A particle in a convex octagon

The vertices are A(0, 0), B(1, 0), C(5, 1), D(6, 2), E(7, 4), F(3, 5), G(2, 5) and H(0, 4). Bound the lowest eigenvalue λ of the continuum −∇² with hard walls.

Bounds are rounded outwards (lower ones down, upper ones up), and mean energies are rounded up. Gaps and errors come from the printed bounds.

Each side has a linear function d that vanishes on it, and a point's distance from it is d/|∇d|.

side | function | length | value at (3, 3) | length/distance
AB | d₁ = y | 1 | 3 | 1/3
BC | d₂ = 4y + 1 − x | √17 | 10 | 17/10
CD | d₃ = y + 4 − x | √2 | 4 | 1/2
DE | d₄ = y + 10 − 2x | √5 | 7 | 5/7
EF | d₅ = 23 − x − 4y | √17 | 8 | 17/8
FG | d₆ = 5 − y | 1 | 2 | 1/2
GH | d₇ = x + 8 − 2y | √5 | 5 | 1
HA | d₈ = x | 4 | 3 | 4/3

The area is S = 25.5, the perimeter P = 20.133, and the last column adds up to Q = 8.2060. As d₂ + 2d₆ + d₇ = 19, the inradius is R ≤ 19/(√17 + 2 + √5) ≤ 2.273. With j = 2.4048255… the first zero of J₀, the classical inequalities for convex regions give:

name | inequality | bound
Hersch | λ ≥ (π/2R)² | 0.4775
Makai | λ ≥ (πP/4S)² | 0.3845
Faber–Krahn | λ ≥ πj²/S | 0.7124
Pólya–Szegő | λ ≤ j²Q/2S | 0.9306
Pólya | λ ≤ (πP/2S)² | 1.539

Next, |∇ψ|² = (1/10)(∂xψ − 3∂yψ)² + (1/10)(3∂xψ + ∂yψ)². The longest chords in these directions are (19/13)×(1, −3) (between G and (45/13, 8/13)) and (7/3)×(3, 1) (between E and (0, 5/3)). On a chord t×v, the squared derivative along v costs at least π²/t², so λ ≥ π²(169/3610 + 9/490) ≥ 0.6433.

Barta's bound is the infimum of −∇²φ/φ for a positive φ. With φ = d₁^0.4 d₂^0.6 d₃^0.2 d₄^0.5 d₅^0.8 d₆^0.1 d₇^0.3 d₈^0.9 that ratio is

0.24/d₁² + 4.08/d₂² + 0.32/d₃² + 1.25/d₄² + 2.72/d₅² + 0.09/d₆² + 1.05/d₇² + 0.09/d₈² − 1.92/(d₁d₂) − 0.16/(d₁d₃) − 0.4/(d₁d₄) + 2.56/(d₁d₅) + 0.08/(d₁d₆) + 0.48/(d₁d₇) − 1.2/(d₂d₃) − 3.6/(d₂d₄) + 14.4/(d₂d₅) + 0.48/(d₂d₆) + 3.24/(d₂d₇) + 1.08/(d₂d₈) − 0.6/(d₃d₄) + 0.96/(d₃d₅) + 0.04/(d₃d₆) + 0.36/(d₃d₇) + 0.36/(d₃d₈) + 1.6/(d₄d₅) + 0.1/(d₄d₆) + 1.2/(d₄d₇) + 1.8/(d₄d₈) − 0.64/(d₅d₆) − 3.36/(d₅d₇) + 1.44/(d₅d₈) − 0.12/(d₆d₇) − 0.54/(d₇d₈).

Exact Bernstein coefficients on 26 triangles show it to be at least 0.586. At (2.7, 2.4), where d = (2.4, 7.9, 3.7, 7, 10.7, 2.6, 5.9, 2.7), it is 0.5873. This bound is below Faber–Krahn's.

Crouzeix–Raviart elements prove λ₂ ≥ 1.64, so Temple's bound is mean − variance/(1.64 − mean). The trial states are d₁d₂d₃d₄d₅d₆d₇d₈ times a polynomial. The mean energy and variance below belong to the polynomial that is best for Temple, and Rayleigh's upper bound has its own.

degree | terms | mean | variance | Temple | Rayleigh | gap/Rayleigh | time
0 | 1 | 1.007 | 0.837 | no bound | 1.007 | – | 6 ms
1 | 3 | 0.9725 | 0.815 | no bound | 0.9655 | – | 7 ms
2 | 6 | 0.9300 | 0.65026 | 0.0141 | 0.8723 | 98% | 8 ms
4 | 15 | 0.9164 | 0.50997 | 0.2116 | 0.8366 | 75% | 10 ms
6 | 28 | 0.9195 | 0.3894 | 0.3790 | 0.8247 | 54% | 20 ms
8 | 45 | 0.9212 | 0.3288 | 0.4637 | 0.8199 | 43% | 40 ms

Lehmann–Goerisch with 1101 quintic finite-element functions gives 0.8155892 ≤ λ ≤ 0.8155897. Measured from the latter, Temple's error at degree 8 is about 82 times Rayleigh's. At F, with 166.0°, ψ grows as r^1.08, but these polynomials as r².